A quantum dot of 19 unit cubes in two layers

Layer 1:
A · · ·
B C D ·
E F G H
I J K ·

Layer 2:
L M · ·
N O P ·
Q R · ·
S · · ·

Layers are stacked along z, with x to the right and y up the page. Bound the lowest eigenvalue λ of the continuum −∇² in the union of A to S, with ψ = 0 on its surface. Is the seven-point finite-difference eigenvalue a bound here?

Bounds are rounded outwards (lower ones down, upper ones up). Gaps come from the printed bounds.

Enlarging the dot lowers λ, so the enclosing 4×4×2 box gives λ ≥ π²(1/16 + 1/16 + 1/4) ≥ 3.701. The ball of the same volume 19, with a radius just under 1.6554, lies lower too (Faber–Krahn), so λ ≥ π²/1.6554² ≥ 3.601. Along a wall-to-wall chord of length ℓ, the kinetic energy is at least π²/ℓ² per unit probability. Summed over the axis-parallel chords through a point, 1/ℓ² is 1/16 + 1/16 + 1/4 = 3/8 in E; 1/16 + 1/9 + 1/4 = 61/144 in B, F, I and N; 1/9 + 1/9 + 1/4 = 17/36 in C, D and O; 1/16 + 1/4 + 1/4 = 9/16 in L and Q; 1/9 + 1/4 + 1/4 = 11/18 in R; 1/16 + 1/9 + 1 = 169/144 in G; and no less in A, H, J, K, M, P and S. So λ ≥ 3π²/8 ≥ 3.701.

A plane section, which costs at least its own lowest level (certified separately), can replace two of the chords. Each cube then pays for its section and for the chord normal to it.

normal | sections and their lower bounds | a cheapest cube | λ ≥
x | ABEILNQS 3.08; CFJMOR 4.49; DGKP 9.35; H 19.73 | E: 3.08 + π²/16 | 3.69
y | BCDNOP 3.56; EFGHQR 4.69; IJKS 9.35; ALM 9.58 | B: 3.56 + π²/16 | 4.17
z | ABCDEFGHIJK 2.08; LMNOPQRS 3.21 | A: 2.08 + π²/4 | 4.54

The inscribed 2×2×2 box BCEFNOQR gives λ ≤ 3π²/4 ≤ 7.403. A better trial state mixes the normalized ground states of four boxes, each extended by zero: u₁ on BCEFNOQR (2×2×2, level 7.403), u₂ on BCDEFGIJK (3×3×1, level 12.07), u₃ on ABEILNQS (1×4×2, level 12.96) and u₄ on BCDNOP (3×1×2, level 13.44). Where they overlap, (∫uᵢuⱼ, ∫∇uᵢ·∇uⱼ) is (0.394, 1.84) for u₁u₂; (0.509, 2.83) for u₁u₃; (0.486, 2.94) for u₁u₄; (0.191, 0.801) for u₂u₃; (0.214, 1.01) for u₂u₄; (0.207, 0.868) for u₃u₄. These are rounded to the safe side, and ψ = 10u₁ + 2u₂ + 2u₃ + u₄ has ∫ψ² ≥ 158.052 and ∫|∇ψ|² ≤ 1113.38, so λ ≤ 7.045.

Hersch's method gives each shared face its own number p, and adds p∫ψ² over that face to the energy on one side and −p∫ψ² on the other, which changes nothing in total. Each cube then separates into intervals with these Robin coefficients at their ends (∞ at walls), and λ is at least the lowest cube's level. The table gives each interval's two coefficients and its ground state, with rounded constants and coordinates measured within the cube, and adds up the exact levels, each rounded down.

cube | x ends: ground state | y | z | level ≥
A | (∞, ∞): sin(πx) | (−2.1, ∞): sinh(2.03(1−y)) | (∞, −0.9): sin(0.542z) | 9.86 − 4.12 + 0.29 = 6.03
B | (∞, 0): sin(πx/2) | (−0.1, 2.1): sin(1.02(1−y) + 0.45) | (∞, −0.1): sin(1.50z) | 2.46 + 1.04 + 2.26 = 5.76
C | (0, 1.4): cos(0.967x) | (0.2, ∞): sin(1.69(1−y)) | (∞, −0.2): sin(1.43z) | 0.93 + 2.85 + 2.05 = 5.83
D | (−1.4, ∞): sinh(1.14(1−x)) | (0.6, ∞): sin(1.88(1−y)) | (∞, 0.6): sin(1.88z) | −1.31 + 3.53 + 3.53 = 5.75
E | (∞, −0.2): sin(1.43x) | (1.4, 0.1): cos(1.03y − 0.94) | (∞, 0.1): sin(1.63z) | 2.05 + 1.06 + 2.66 = 5.77
F | (0.2, 2): sin(1.20(1−x) + 0.54) | (2.1, −0.2): sin(0.940y + 0.42) | (∞, 0.6): sin(1.88z) | 1.43 + 0.88 + 3.53 = 5.84
G | (−2, 3.7): sinh(1.98(1−x) + 0.60) | (1.7, −0.6): sin(0.242y + 0.14) | (∞, ∞): sin(πz) | −3.91 + 0.05 + 9.86 = 6.00
H | (−3.7, ∞): sinh(3.70(1−x)) | (∞, ∞): sin(πy) | (∞, ∞): sin(πz) | −13.66 + 9.86 + 9.86 = 6.06
I | (∞, 0.6): sin(1.88x) | (∞, −1.4): sinh(1.14y) | (∞, 0.8): sin(1.96z) | 3.53 − 1.31 + 3.83 = 6.05
J | (−0.6, 1.5): 1 + 1.50(1−x) | (∞, −2.1): sinh(2.03y) | (∞, ∞): sin(πz) | −4.12 + 9.86 = 5.74
K | (−1.5, ∞): sinh(1.29(1−x)) | (∞, −1.7): sinh(1.55y) | (∞, ∞): sin(πz) | −1.66 − 2.42 + 9.86 = 5.78
L | (∞, 0.4): sin(1.79x) | (−1.4, ∞): sinh(1.14(1−y)) | (0.9, ∞): sin(1.99(1−z)) | 3.20 − 1.31 + 3.97 = 5.86
M | (−0.4, ∞): sin(1.26(1−x)) | (−2.4, ∞): sinh(2.36(1−y)) | (∞, ∞): sin(πz) | 1.59 − 5.56 + 9.86 = 5.89
N | (∞, −0.1): sin(1.50x) | (0, 1.4): cos(0.967y) | (0.1, ∞): sin(1.63(1−z)) | 2.26 + 0.93 + 2.66 = 5.85
O | (0.1, 2.3): sin(1.18(1−x) + 0.47) | (0.2, 2.4): sin(1.25(1−y) + 0.48) | (0.2, ∞): sin(1.69(1−z)) | 1.39 + 1.56 + 2.85 = 5.80
P | (−2.3, ∞): sinh(2.25(1−x)) | (∞, ∞): sin(πy) | (−0.6, ∞): sin(1.05(1−z)) | −5.06 + 9.86 + 1.10 = 5.90
Q | (∞, −0.1): sin(1.50x) | (2.2, 0): cos(1.11(1−y)) | (−0.1, ∞): sin(1.50(1−z)) | 2.26 + 1.22 + 2.26 = 5.74
R | (0.1, ∞): sin(1.63(1−x)) | (∞, −0.2): sin(1.43y) | (−0.6, ∞): sin(1.05(1−z)) | 2.66 + 2.05 + 1.10 = 5.81
S | (∞, ∞): sin(πx) | (∞, −2.2): sinh(2.14y) | (−0.8, ∞): sin(0.759(1−z)) | 9.86 − 4.58 + 0.57 = 5.85

Hence λ ≥ 5.74, set by J and Q, which beats the planes' 4.54. Subdividing tightens this. Each row below uses the optimal p on its grid for the lower bound, and Rayleigh–Ritz with piecewise triquadratic functions for the upper one. Graded parts grow as 1:3:5 from both ends.

parts per side | numbers p | functions | lower | upper | gap/upper | time
1 | 30 | 63 | 5.82 | 6.41 | 9.2% | 8 ms
2 equal | 348 | 823 | 5.96 | 6.29 | 5.2% | 60 ms
4 equal | 3216 | 8079 | 6.09 | 6.25 | 2.6% | 0.6 s
4 graded | 3216 | 8079 | 6.13 | 6.24 | 1.8% | 0.8 s
6 graded | 11340 | 29063 | 6.175 | 6.229 | 0.87% | 9.2 s

On a box, the seven-point Laplacian always underestimates λ. On this region it gives, in floating point:

spacing | inner points | eigenvalue | verdict
1/2 | 63 | 6.380 | too high
1/3 | 299 | 6.377 | too high
1/4 | 823 | 6.350 | too high
1/6 | 3191 | 6.311 | too high
1/8 | 8079 | 6.289 | too high

So it is not a lower bound here.